Ising model on the hcp lattice, with J₁, J₁′, J₂, J₃, J₄ and h

The infinite hcp lattice consists of the integer points (x, y, z) with x − y ≡ 0 mod 3 for even z and x − y ≡ 1 mod 3 for odd z, with metric R² = x² + xy + y² + 2z². Each site has a spin σ = ±1, and H = Σ J σᵢσⱼ − Σ h σᵢ, counting each pair once, with couplings labelled by symmetry class.

class | R² | example | pairs per site
1 | 3 | (0,0,0) to (1,1,0), Δz = 0 | 3
1′ | 3 | (0,0,0) to (1,0,1), Δz = ±1 | 3
2 | 6 | (0,0,0) to (0,2,1) | 3
3 | 8 | (0,0,0) to (0,0,2) | 1
4 | 9 | (0,0,0) to (2,1,1), Δz = ±1 | 6

Bound the ground-state energy per site, E₀, for (J₁, J₁′, J₂, J₃, J₄, h) = (−6, 3, −1, 2, 1, 26), (3, 1, 3, −1, −2, 19), (6, 2, −1, 1, −1, 9) and (4, 1, −1, 1, −1, 14).

With spatial averages M = ⟨σ⟩ and C = ⟨σᵢσⱼ⟩, the energy per site is E = 3J₁C₁ + 3J₁′C₁′ + 3J₂C₂ + J₃C₃ + 6J₄C₄ − hM. An inequality that holds in every state of a small cluster can be averaged over all the cluster's symmetry images. That makes it a linear constraint on these moments in any configuration, periodic or not. Below, a, b, c, … are the values on a cluster's sites, in order, and brackets give the classes of their pairs. Each step adds a constraint that the last optimum violates, and minimizes E again. The steps were picked from a wider search, with the final certificate known.

For (−6, 3, −1, 2, 1, 26), E = −26M − 18C₁ + 9C₁′ − 3C₂ + 2C₃ + 6C₄. Term by term, E ≥ −64 at the moments (M, C₁, C₁′, C₂, C₃, C₄) = (1, 1, −1, 1, −1, −1).
On the pair a (0,0,0), b (1,0,1) [in class 1′], L₁ = ⟨(1−a)(1−b)⟩ = 1 − 2M + C₁′ ≥ 0. It was −2 at the last optimum; now linear programming gives E ≥ −46 at (1, 1, 1, 1, −1, −1).
On (0,0,0), (2,1,1) [in class 4], L₂ = ⟨(1−a)(1−b)⟩ = 1 − 2M + C₄ ≥ 0. It was −2; now E ≥ −38 at (0, 1, −1, 1, −1, −1).
On the right triangle a (0,0,0), b (2,1,1), c (0,2,1) [bc in class 1; ac in 2; ab in 4], ⟨(a+b−c)²⟩ = 3 − 2C₁ − 2C₂ + 2C₄ ≥ 1, as the sum is odd, so L₃ = 1 − C₁ − C₂ + C₄ ≥ 0. It was −2; now E ≥ −34 at (1, 1, 1, 1, −1, 1).
On (0,0,0), (0,0,2) [in class 3], L₄ = ⟨(1−a)(1−b)⟩ = 1 − 2M + C₃ ≥ 0. It was −2; now E ≥ −32 at (0, 1, −1, −1, −1, −1).
On (0,0,0), (0,2,1), (0,0,2) [ab, bc in 2; ac in 3], (a+b+c)² ≥ 1 gives L₅ = 1 + 2C₂ + C₃ ≥ 0. It was −2; now E ≥ −94/3 at (1/3, 1, −1/3, −1/3, −1/3, −1/3).
The certificate is E + 94/3 = 9L₁ + (7/3)L₂ + (11/3)L₃ + (5/3)L₄ + (1/3)L₅ + (43/3)(1 − C₁), in which no term is negative. From above, a search of periodic cells suggests σ = −1 only where z ≡ 0 mod 3 (6-site cell). Per cell 0 of 18, 12 of 18, 12 of 18, 4 of 6 and 24 of 36 pairs are antiparallel, which matches the optimum, so E₀ = −94/3.
Relative to the ordering energy (a uniformly random configuration’s energy minus this one’s), 94/3, the gap went 104%, 47%, 21%, 8.5%, 2.1%, 0, and dropping one constraint reopens it to 53% (L₁), 15% (L₂), 21% (L₃), 8.5% (L₄) or 2.1% (L₅). For general couplings the multipliers are 3J₁′ on L₁, (3J₂ + 6J₄ + h − 6J₁′ − 2J₃)/3 on L₂, (6J₁′ − 3J₂ + 2J₃ + 12J₄ − h)/3 on L₃, (4J₃ + h − 6J₁′ − 6J₂ − 12J₄)/6 on L₄, (6J₁′ + 6J₂ + 2J₃ + 12J₄ − h)/6 on L₅ and (3J₂ + h − 9J₁ − 6J₁′ − 2J₃ − 12J₄)/3 on (1 − C₁). Varying h alone, the proof holds for 19 ≤ h ≤ 28. Above 28 the structure is beaten by σ = +1 everywhere, with moments (1, 1, 1, 1, 1, 1).

For (3, 1, 3, −1, −2, 19), E = −19M + 9C₁ + 3C₁′ + 9C₂ − C₃ − 12C₄. With L₁ to L₅, E ≥ −47 at (1, −1, 1, −1, 1, 1).
On (0,0,0), (0,2,1) [in class 2], L₆ = ⟨(1−a)(1−b)⟩ = 1 − 2M + C₂ ≥ 0. It was −2; now E ≥ −34 at (0, −1, −1, −1, 1, 1).
On (0,0,0), (−1,2,0), (2,1,1) [ab in 1; ac, bc in 4], (a+b−c)² ≥ 1 gives L₇ = 1 + C₁ − 2C₄ ≥ 0. It was −2; now E ≥ −22 at (0, −1, −1, −1, 1, 0).
On (0,0,0), (1,1,0), (1,0,1) [ab in 1; ac, bc in 1′], (a+b+c)² ≥ 1 gives L₈ = 1 + C₁ + 2C₁′ ≥ 0. It was −2; now E ≥ −39/2 at (1/2, −1, 0, 0, 1, 0).
On (0,0,0), (1,1,0) [in class 1], L₉ = ⟨(1−a)(1−b)⟩ = 1 − 2M + C₁ ≥ 0. It was −1; now E ≥ −19 at (0, −1, 0, −1, 1, 0).
On (0,0,0), (1,1,0), (−1,2,0) [all pairs in class 1], (a+b+c)² ≥ 1 gives L₁₀ = 1 + 3C₁ ≥ 0. It was −2; now E ≥ −55/3 at (1/3, −1/3, −1/3, −1/3, 1, 1/3).
On the square a (0,0,0), b (1,1,0), c (−1,1,1), d (0,2,1) [ab, cd in 1; ac, bd in 1′; ad, bc in 2], ⟨(a+b+c+d−1)²⟩ = 5 − 8M + 4C₁ + 4C₁′ + 4C₂ ≥ 1, so L₁₁ = 1 − 2M + C₁ + C₁′ + C₂ ≥ 0. It was −2/3; now E ≥ −33/2 at (1/2, 0, 0, 0, 1, 1/2).
On a (0,0,0), b (1,1,0), c (−1,2,0), d (1,0,1), e (0,2,1) [ab, ac, bc, de in 1; ad, bd, be, ce in 1′; ae, cd in 2], ⟨(a+b+c+d+e−2)²⟩ = 9 − 20M + 8C₁ + 8C₁′ + 4C₂ ≥ 1, so L₁₂ = 2 − 5M + 2C₁ + 2C₁′ + C₂ ≥ 0. It was −1/2; now E ≥ −49/3 at (1/3, −1/3, 1/3, −1/3, 1, 1/3).
The certificate is E + 49/3 = (19/3)L₆ + 6L₇ + (7/3)L₁₁ + (1/3)L₁₂ + (1 − C₃). Take σ = −1 only where 4x − y ≡ 0, 1, 7, 12 mod 18 (12-site cell). Per cell 20 of 36, 16 of 36, 24 of 36, 0 of 12 and 20 of 72 pairs are antiparallel, and the moments are (1/3, −1/9, 1/9, −1/3, 1, 4/9), so E₀ = −49/3.
Relative to the ordering energy, 49/3, the gap went 188%, 108%, 35%, 19%, 16%, 12%, 1.0%, 0, and dropping one constraint reopens it to 78% (L₆), 49% (L₇), 7.1% (L₁₁) or 1.0% (L₁₂). The simpler choice of σ = −1 only where x + y + z ≡ 0 mod 2 (4-site cell) has moments (0, −1/3, 1/3, −1, 1, 1/3), so the certificate's nonzero term is L₁₂ = 1, and it lies (1/3)·1 = 1/3 above the lower bound.

For (6, 2, −1, 1, −1, 9), E = −9M + 18C₁ + 6C₁′ − 3C₂ + C₃ − 6C₄. With L₁ to L₁₂, E ≥ −49/3 at (1/3, −1/3, −1/3, 1, −1/3, 1/3).
On the regular tetrahedron a (2,−1,0), b (0,0,0), c (1,1,0), d (1,0,1) [ab, ac, bc in 1; ad, bd, cd in 1′], ⟨(a+b+c+d−1)²⟩ = 5 − 8M + 6C₁ + 6C₁′ ≥ 1, so L₁₃ = 2 − 4M + 3C₁ + 3C₁′ ≥ 0. It was −4/3; now E ≥ −14 at (0, −1/3, −1/3, 1, −1, 1/3).
On a (0,2,−1), b (2,−1,0), c (0,0,0), d (3,0,0), e (1,1,0), f (2,2,0), g (1,0,1), k (2,1,1), l (0,2,1), add these lines, whose means follow the arrows:
  2(bc + df) + be + ce + de + ef + gk + gl + kl → 11C₁
  −(ae + el) → −2C₁′
  −(ac + af + bk + cl + dg + fl) → −6C₂
  al → C₃
  −(ab + ad + bl + ck + dl + fg) → −6C₄
Over 2⁹ states the least sum is −6, so L₁₄ = 6 + 11C₁ − 2C₁′ − 6C₂ + C₃ − 6C₄ ≥ 0. It was −6; now E ≥ −11 at (0, −1/3, −1/3, 0, −1, 1/3).
On the regular octahedron a (0,0,0), b (1,1,0), c (−1,2,0), d (1,0,1), e (−1,1,1), f (0,2,1) [ab, ac, bc, de, df, ef in 1; ad, ae, bd, bf, ce, cf in 1′; af, be, cd in 2], ⟨(a+b+c+d+e+f−1)²⟩ = 7 − 12M + 12C₁ + 12C₁′ + 6C₂ ≥ 1, so L₁₅ = 1 − 2M + 2C₁ + 2C₁′ + C₂ ≥ 0. It was −1/3; now E ≥ −51/5 at (1/3, −11/45, 1/45, 1/9, −1/3, 17/45).
On a (2,−1,0), b (0,0,0), c (1,1,0), d (−1,2,0), e (0,3,0), f (1,0,1), g (−1,1,1), k (2,1,1), l (0,2,1), add:
  −(b + c + d + f + g + l) → −6M
  ab + ac + bc + bd + cd + ce + de + fg + fk + fl + gl + kl → 12C₁
  −(bl + cg + df) → −3C₂
  −(ag + al + bk + dk + ef + eg) → −6C₄
Over 2⁹ states the least sum is −7, so L₁₆ = 7 − 6M + 12C₁ − 3C₂ − 6C₄ ≥ 0. It was −8/15, but (9/35, −23/105, −11/105, 17/105, −17/35, 41/105) still reaches −51/5.
On a (2,−1,0), b (0,0,0), c (1,1,0), d (−1,2,0), e (0,−1,1), f (1,0,1), g (−1,1,1), k (2,1,1), l (0,2,1), m (0,0,2), add:
  −(a + d + e + l + m) − 2(b + c + g) − 3f → −14M
  4(ab + kl) + 3(bc + cd + fg) + 2(ac + bd + ef + eg + fl) + fk + gl → 29C₁
  2em + bf + bg + cf + cl + dl + fm + gm − ck → 8C₁′
  −3(ak + bl + lm) → −9C₂
  2bm → 2C₃
  −dk − 2(ce + de + km) − 3al − 4bk → −14C₄
  ad − el → 0, in a further class 4′, with R² = 9
  2am − (cm + dm) → 0, in a further class 5, with R² = 11
Over 2¹⁰ states the least sum is −18, so L₁₇ = 18 − 14M + 29C₁ + 8C₁′ − 9C₂ + 2C₃ − 14C₄ ≥ 0. It was −24/35; now E ≥ −1023/101 at (27/101, −89/303, −5/303, 47/303, −47/101, 71/303).
On a (0,0,0), b (1,1,0), c (−1,2,0), d (0,−1,1), e (1,0,1), f (−1,1,1), g (0,2,1), k (0,0,2), l (1,1,2), m (−1,2,2), add:
  −(a + b + c + k + l + m) − 2d − 4(e + f + g) → −20M
  4(de + df + ef) + 3(bc + lm) + 2(eg + fg) → 22C₁
  2(bg + cg + gl + gm) + ad + ae + af + dk + ek + fk − (be + cf + el + fm) → 10C₁′
  −(bf + ce + em + fl) → −4C₂
  2(bl + cm) → 4C₃
  −3(bd + cd + dl + dm) → −12C₄
  2(bm + cl) − (al + am + bk + ck) → 0, in class 5
Over 2¹⁰ states the least sum is −16, so L₁₈ = 8 − 10M + 11C₁ + 5C₁′ − 2C₂ + 2C₃ − 6C₄ ≥ 0. It was −64/101; now E ≥ −1343/133 at (27/133, −121/399, −37/399, 79/399, −15/133, 103/399).
The certificate is E + 1343/133 = (25/38)L₁₃ + (102/133)L₁₄ + (635/266)L₁₅ + (1/38)L₁₆ + (9/133)L₁₇ + (13/266)L₁₈. Take σ = −1 only where y + 2z ≡ 0, 1 mod 4 (8-site cell). Per cell 16 of 24, 16 of 24, 8 of 24, 0 of 8 and 16 of 48 pairs are antiparallel, and the moments are (0, −1/3, −1/3, 1/3, 1, 1/3), so −1343/133 ≤ E₀ ≤ −10. The gap, (13/266)·2 = 13/133, comes from L₁₈ = 2. The search did not close it.
Relative to the ordering energy, 10, the gap went 63%, 40%, 10%, 2.0%, 2.0%, 1.3%, 0.98%, and dropping one constraint widens it to 5.5% (L₁₃), 2.5% (L₁₄), 4.3% (L₁₅), 1.2% (L₁₆), 1.3% (L₁₇) or 1.3% (L₁₈). The simpler choice of σ = −1 only where x + z ≡ 0 mod 3 (6-site cell) has moments (1/3, −1/3, 1/9, 1/9, −1/3, 1/9), so the certificate's nonzero terms are L₁₄ = 4/9 and L₁₇ = 4/3, and it lies (102/133)·(4/9) + (9/133)·(4/3) = 172/399 above the lower bound.

For (4, 1, −1, 1, −1, 14), E = −14M + 12C₁ + 3C₁′ − 3C₂ + C₃ − 6C₄. With L₁ to L₁₈, E ≥ −11 at (3/5, 1/5, 1/5, 11/15, 1/5, 3/5).
On a (0,0,0), b (−2,1,0), c (1,1,0), d (−1,2,0), e (0,−1,1), f (1,0,1), g (0,2,1), add:
  e − (b + f + g) − 2(a + c + d) → −8M
  ab + ac + ad + bd + cd + ef + fg → 7C₁
  cg − ae → 0, in class 1′
  −be → −C₂
  −(bf + bg + ce + de) → −4C₄
Over 2⁷ states the least sum is −6, so L₁₉ = 6 − 8M + 7C₁ − C₂ − 4C₄ ≥ 0. It was −8/15; now E ≥ −773/71 at (37/71, 3/71, 3/71, 51/71, 3/71, 25/71).
On the triangular bipyramid a (1,0,−1), b (2,−1,0), c (0,0,0), d (1,1,0), e (1,0,1) [bc, bd, cd in 1; ab, ac, ad, be, ce, de in 1′; ae in 3], ⟨(a+b+c+d+e−2)²⟩ = 9 − 20M + 6C₁ + 12C₁′ + 2C₃ ≥ 1, so L₂₀ = 4 − 10M + 3C₁ + 6C₁′ + C₃ ≥ 0. It was −56/71; now E ≥ −1187/113 at (63/113, 29/113, 13/113, 93/113, 13/113, 71/113).
On the sites of L₁₇, add:
  a + k − (b + d + e + m) − 2g → −4M
  2(eg + kl) + ab + ac + bc + bd + cd + ef + fg + fk + fl + gl → 14C₁
  em + gm − (af + bf + cf + ck + cl) → −3C₁′
  −(ae + ak + cg + df + lm) − 2bl → −7C₂
  bm → C₃
  −(ce + de + dk + km) − 2(ag + al + bk) → −10C₄
Over 2¹⁰ states the least sum is −9, so L₂₁ = 9 − 4M + 14C₁ − 3C₁′ − 7C₂ + C₃ − 10C₄ ≥ 0. It was −216/113; now E ≥ −171/17 at (7/17, −3/17, 7/51, 7/51, −3/17, 1/3).
On the sites of L₁₅, ⟨(a+b+c+d+e+f−3)²⟩ = 15 − 36M + 12C₁ + 12C₁′ + 6C₂ ≥ 1, so L₂₂ = 7 − 18M + 6C₁ + 6C₁′ + 3C₂ ≥ 0. It was −4/17; now E ≥ −10 at (1/2, 0, 0, 2/3, 1, 1/3).
The certificate is E + 10 = (1/4)L₉ + (1/4)L₁₉ + (1/2)L₂₀ + (1/2)L₂₁ + (1/4)L₂₂. Take σ = −1 only where y + 2z ≡ 0 mod 4 (8-site cell). Per cell 12 of 24, 12 of 24, 4 of 24, 0 of 8 and 16 of 48 pairs are antiparallel, which matches the optimum, so E₀ = −10.
Relative to the ordering energy, 10, the gap went 10%, 8.9%, 5.0%, 0.59%, 0, and dropping one constraint reopens it to 0.41% (L₉), 0.40% (L₁₉), 4.1% (L₂₀), 5.0% (L₂₁) or 0.59% (L₂₂). The simpler choice of σ = −1 only where x + z ≡ 0 mod 3 (6-site cell) has moments (1/3, −1/3, 1/9, 1/9, −1/3, 1/9), so the certificate's nonzero terms are L₁₉ = 4/9 and L₂₁ = 4/9, and it lies (1/4)·(4/9) + (1/2)·(4/9) = 1/3 above the lower bound.

The searches whose results were kept took 3 s.